Closed walks for free fermions on an infinite decorated chain of three sites per cell

Each site has one fermion mode, and the number of particles is free. H is the sum of h over all shifts of the site numbers by multiples of 3. Enclose the ground-state energy per cell, e₀, for
  (a) h = (−c₁†c₂ − c₁†c₃ + c₁†c₄ − c₂†c₄ − c₂†c₅ − c₃†c₆ + h.c.)
  (b) h = (−c₁†c₂ − c₁†c₃ + c₁†c₄ − c₂†c₄ − c₂†c₅ + c₃†c₆ + h.c.) − c₁†c₁ − c₂†c₂ + c₃†c₃
  (c) h = (c₁†c₂ + c₁†c₃ − 2c₁†c₄ + c₂†c₄ − 2c₂†c₅ − 2c₃†c₆ + h.c.) + c₁†c₁ + c₂†c₂ − c₃†c₃

Bounds, including intermediate ones, are rounded outwards (lower ones down, upper ones up). Percentages come from the rounded numbers as printed.

(a) Let T be the one-particle matrix, with traces per cell. Filling its negative levels gives e₀ = (tr T − S)/2, with S = tr |T|. S is bounded through the traces of powers of T, which are sums over closed walks. Here tr T = 0. Applied to each site's unit vector, T, T² and T³ give the nonzero amplitudes (with × marking repeats)
  site 1: {−1 ×3, 1 ×2}, {1 ×4, 5}, {−6 ×2, −5, −2 ×2, −1 ×6, 1 ×4, 2, 6 ×2}
  site 2: {−1 ×4}, {1 ×6, 4}, {−6 ×2, −5 ×2, −2 ×3, −1 ×10}
  site 3: {−1 ×3}, {1 ×4, 3}, {−5, −4 ×2, −1 ×10}
Their squared norms add up to tr T² = 5 + 4 + 3 = 12, tr T⁴ = 29 + 22 + 13 = 64 and tr T⁶ = 191 + 144 + 67 = 402. By Hölder's inequality, √((tr T²)³/tr T⁴) ≤ S ≤ √(n tr T²) for n sites. That is √(12³/64) ≤ S ≤ √(3·12), or 5.1961 ≤ S ≤ 6.

By the rows' sums of absolute values, every level has a size x between 0 and 5. Sum over the levels a polynomial that is nonnegative there, and whose only odd power is x:
  (x − 2)²(5 − x)(x + 9) = −x⁴ + 57x² − 196x + 180, so S ≤ (−64 + 57·12 + 180·3)/196 = 290/49 ≤ 5.9184
  (x² − 4x + 4)²(x² + 8x + 20) = x⁶ − 20x⁴ + 240x² − 512x + 320, so S ≤ (402 − 20·64 + 240·12 + 320·3)/512 = 1481/256 ≤ 5.7852
  x(2x − 5)²(5 − x)(8x² + 80x + 225) = −32x⁶ + 1300x⁴ − 18125x² + 28125x, so S ≥ (32·402 − 1300·64 + 18125·12)/28125 ≥ 5.2324
Finally, e₀ = −S/2.

Hence −2.8926 ≤ e₀ ≤ −2.6162, a gap of 11% of the upper bound's depth below the spectrum's mean (at 0). A grid of wavevectors gives −2.831 (uncertified).

(b) Here tr T = −1. Applied to each site's unit vector, T, T² and T³ give the nonzero amplitudes
  site 1: {−1 ×4, 1 ×2}, {−2 ×2, −1 ×2, 1 ×2, 2 ×2, 6}, {−12, −10, −9 ×2, −3 ×2, −2 ×4, −1 ×4, 1 ×2, 8 ×2}
  site 2: {−1 ×5}, {1 ×4, 2 ×2, 3 ×2, 5}, {−15, −11 ×2, −9 ×2, −4 ×2, −2 ×2, −1 ×4, 1 ×2}
  site 3: {−1, 1 ×3}, {−2 ×2, 1 ×4, 2 ×2, 4}, {−10, −3 ×2, −1 ×2, 1 ×4, 3 ×2, 8, 9 ×2}
So tr T² = 6 + 5 + 4 = 15, tr T⁴ = 56 + 55 + 36 = 147 and tr T⁶ = 574 + 675 + 368 = 1617. By Hölder's inequality, √(15³/147) ≤ S ≤ √(3·15), or 4.7915 ≤ S ≤ 6.7083.

Now x ≤ 6:
  (x − 2)²(6 − x)(x + 10) = −x⁴ + 72x² − 256x + 240, so S ≤ (−147 + 72·15 + 240·3)/256 = 1653/256 ≤ 6.4571
  (x² − 5x + 5)²(x² + 10x + 30) = x⁶ − 35x⁴ + 575x² − 1250x + 750, so S ≤ (1617 − 35·147 + 575·15 + 750·3)/1250 = 5.8776
  x(x − 3)²(6 − x)(2x² + 24x + 81) = −2x⁶ + 117x⁴ − 2349x² + 4374x, so S ≥ (2·1617 − 117·147 + 2349·15)/4374 = 3545/729 ≥ 4.8628
Finally, e₀ = (−1 − S)/2.

Hence −3.4388 ≤ e₀ ≤ −2.9314, a gap of 21% of the upper bound's depth below the spectrum's mean (at −1/2). A grid of wavevectors gives −3.246.

(c) Here tr T = 1. Applied to each site's unit vector, T, T² and T³ give the nonzero amplitudes
  site 1: {−2 ×2, 1 ×4}, {−4 ×4, −3 ×2, −2 ×2, 4 ×2, 12}, {−45 ×2, −8 ×2, 1 ×4, 6 ×2, 12 ×4, 19 ×2, 20, 28}
  site 2: {−2 ×2, 1 ×3}, {−4 ×2, −3 ×2, −2 ×2, 1 ×2, 4 ×2, 11}, {−39 ×2, −8 ×2, −6 ×2, −5 ×2, 1 ×2, 6 ×2, 12 ×2, 19 ×3}
  site 3: {−2 ×2, −1, 1}, {−4 ×2, 1 ×2, 4 ×4, 10}, {−36 ×2, −26, −12 ×2, −8 ×2, −6 ×2, −5 ×2, 1 ×2, 12 ×2, 28}
So tr T² = 12 + 11 + 10 = 33, tr T⁴ = 266 + 213 + 198 = 677 and tr T⁶ = 6736 + 4737 + 4880 = 16353. By Hölder's inequality, √(33³/677) ≤ S ≤ √(3·33), or 7.2857 ≤ S ≤ 9.9499.

Now x ≤ 8:
  (x − 3)²(8 − x)(x + 14) = −x⁴ + 139x² − 726x + 1008, so S ≤ (−677 + 139·33 + 1008·3)/726 = 3467/363 ≤ 9.5510
  (x² − 7x + 10)²(x² + 14x + 59) = x⁶ − 68x⁴ + 2211x² − 6860x + 5900, so S ≤ (16353 − 68·677 + 2211·33 + 5900·3)/6860 = 3049/343 ≤ 8.8893
Finally, e₀ = (1 − S)/2.

Hence −3.9447 ≤ e₀ ≤ −3.1428, a gap of 22% of the upper bound's depth below the spectrum's mean (at 1/2). A grid of wavevectors gives −3.740.